A two-dimensional donor in a disc with a harmonic potential: local-energy bounds

In effective atomic units, H = −½∇² − 1/r + 8r² acts in the 2D continuum region r < 1, with ψ = 0 at r = 1. States go as e^(imφ). Bound E, the second level with m = 0, from both sides. Levels are counted within that sector.

Bounds, including intermediate ones, are rounded outwards (lower ones down, upper ones up). Gaps and shortfalls come from the printed numbers.

The term 8r² is at least 0. Removing the wall at r = 1 lowers every level, to the Coulomb level n = 3/2, so E ≥ −1²/(2·1.5²) ≥ −0.2223. A share 0.36 of the kinetic energy holds −1/r above its level n = 1/2, −2/0.36. The other 0.64 sees the empty cavity, whose second level exceeds 15.23, so E ≥ 0.64·15.23 − 2/0.36 ≥ 4.191.

Put r = x and write the radial function as f(x). On 0 < x < 1,
  Hf = [−x f″ − f′ − (2 − 16x³)f]/(2x).
The boundary condition is f(1) = 0. Any such f with one simple node and a bounded local energy e = Hf/f is the second eigenfunction of H − e, with eigenvalue 0, so E lies between the extremes of e. The node is put at x = 8/23. For e to stay finite, f needs f′(0) = −2f(0) (the cusp), f″(1) = −f′(1) and f″(8/23) = −(23/8)f′(8/23).

The simplest choice is f = 337792 − 675584x − 2476694x² + 5949041x³ − 3933874x⁴ + 799319x⁵ = (1 − x)(8 − 23x)(42224 + 79170x − 124197x² + 34753x³). Then e = (1407243 − 620431x + 606078x² + 1266720x³ − 1987152x⁴ + 556048x⁵)/(84448 + 158340x − 248394x² + 69506x³), which is least near x = 0.38 and greatest at x = 1, so 11.47 ≤ E ≤ 19.23.

Degree 7 allows:
  f = (1 − x)(8 − 23x)(672 + 1260x − 550x² − 3803x³ + 4021x⁴ − 1150x⁵) = 5376 − 10752x − 28004x² + 15606x³ + 137411x⁴ − 221320x⁵ + 128133x⁶ − 26450x⁷,
  f′ = −10752 − 56008x + 46818x² + 549644x³ − 1106600x⁴ + 768798x⁵ − 185150x⁶,
  f″ = −56008 + 93636x + 1648932x² − 4426400x³ + 3843990x⁴ − 1110900x⁵,
  2x·Hf = 133520x − 84446x² − 2143772x³ + 5086146x⁴ − 4618212x⁵ + 1289480x⁶ + 2251476x⁷ − 3541120x⁸ + 2050128x⁹ − 423200x¹⁰,
  e = (8345 + 27059x − 53124x² + 34234x³ − 3250x⁴ − 30424x⁵ + 32168x⁶ − 9200x⁷)/(672 + 1260x − 550x² − 3803x³ + 4021x⁴ − 1150x⁵).
Expand both polynomials in x^j(1 − x)^(7 − j):
j | numerator | denominator | ratio
0 | 8345 | 672 | 12.42
1 | 85474 | 5964 | 14.33
2 | 284475 | 21122 | 13.47
3 | 466574 | 35867 | 13.01
4 | 435701 | 32029 | 13.60
5 | 215120 | 15607 | 13.78
6 | 53655 | 4065 | 13.20
7 | 5808 | 450 | 12.91
The denominators are positive, so f has no other zero and e is a weighted mean of the ratios. Rows 0 and 1, rounded outwards, prove 12.41 ≤ E ≤ 14.34. Subdivision sharpens that to 12.41 ≤ E ≤ 13.56, with e least at x = 0.

Degree 9 does better:
  f = (1 − x)(8 − 23x)(672 + 1260x − 862x² − 2112x³ + 32x⁴ + 3716x⁵ − 2969x⁶ + 713x⁷) = 5376 − 10752x − 30500x² + 38806x³ + 45902x⁴ − 19840x⁵ − 138212x⁶ + 183211x⁷ − 90390x⁸ + 16399x⁹,
  f′ = −10752 − 61000x + 116418x² + 183608x³ − 99200x⁴ − 829272x⁵ + 1282477x⁶ − 723120x⁷ + 147591x⁸,
  f″ = −61000 + 232836x + 550824x² − 396800x³ − 4146360x⁴ + 7694862x⁵ − 5061840x⁶ + 1180728x⁷,
  2x·Hf = 143504x − 288254x² − 726028x³ + 232164x⁴ + 4527312x⁵ − 8080019x⁶ + 6152970x⁷ − 1464979x⁸ − 2244190x⁹ + 2931376x¹⁰ − 1446240x¹¹ + 262384x¹²,
  e = (17938 + 33478x − 12598x² − 116046x³ + 152455x⁴ − 85607x⁵ − 914x⁶ + 59456x⁷ − 47504x⁸ + 11408x⁹)/(1344 + 2520x − 1724x² − 4224x³ + 64x⁴ + 7432x⁵ − 5938x⁶ + 1426x⁷).
Expand both polynomials in x^j(1 − x)^(9 − j):
j | numerator | denominator | ratio
0 | 17938 | 1344 | 13.347
1 | 194920 | 14616 | 13.336
2 | 900994 | 66820 | 13.484
3 | 2239944 | 167164 | 13.400
4 | 3326577 | 248980 | 13.361
5 | 3098696 | 229796 | 13.485
6 | 1800918 | 133626 | 13.477
7 | 645526 | 48224 | 13.386
8 | 133317 | 9930 | 13.426
9 | 12066 | 900 | 13.407
Rows 1 and 5 prove 13.336 ≤ E ≤ 13.485. Subdivision sharpens that to 13.346 ≤ E ≤ 13.437, with e least near x = 0.008.

The next level in the sector is Δ ≈ 21.9 higher. Polynomials that share a numerical solution's node, near x = 0.3475, are fitted to flatten e about its energy. Checked exactly, they give:
degree | lower | upper | gap/Δ | seconds
7 | 13.15 | 13.59 | 0.020 | 0.01
9 | 13.410 | 13.423 | 5.9e-4 | 0.02
11 | 13.41694 | 13.41735 | 1.9e-5 | 0.03
13 | 13.417137 | 13.417158 | 9.6e-7 | 0.04

At E ≈ 13.42 the eigenfunction's series begins 1 − 2x − 5.71x² + 7.23x³ + 9.67x⁴ − 9.82x⁵, and f/5376 begins 1 − 2x − 5.67x² + 7.22x³ + 8.54x⁴ − 3.69x⁵. The printed f of degree 9 has ⟨r⟩ ≈ 0.5127, against 0.5129 for the eigenfunction (both uncertified). Its bounds are 0.0042 Δ apart, while its mean energy is only 4.3e-7 Δ below E (from unrounded values). With the node held at 8/23, the fit of degree 13 gives only 13.370 ≤ E ≤ 13.436, a gap of 0.0030 Δ. The comparison bounds fall short of the best upper bound by 0.62 Δ (free atom) and 0.42 Δ (shared kinetic energy).

Local-energy bounds on the lowest level at four values of m:
m | lower | upper
0 | −0.263 | −0.262
1 | 7.650 | 7.651
2 | 14.570 | 14.571
3 | 22.389 | 22.390
So E lies above the lowest levels of m = 0 and 1, and below every level of m = 2 and 3.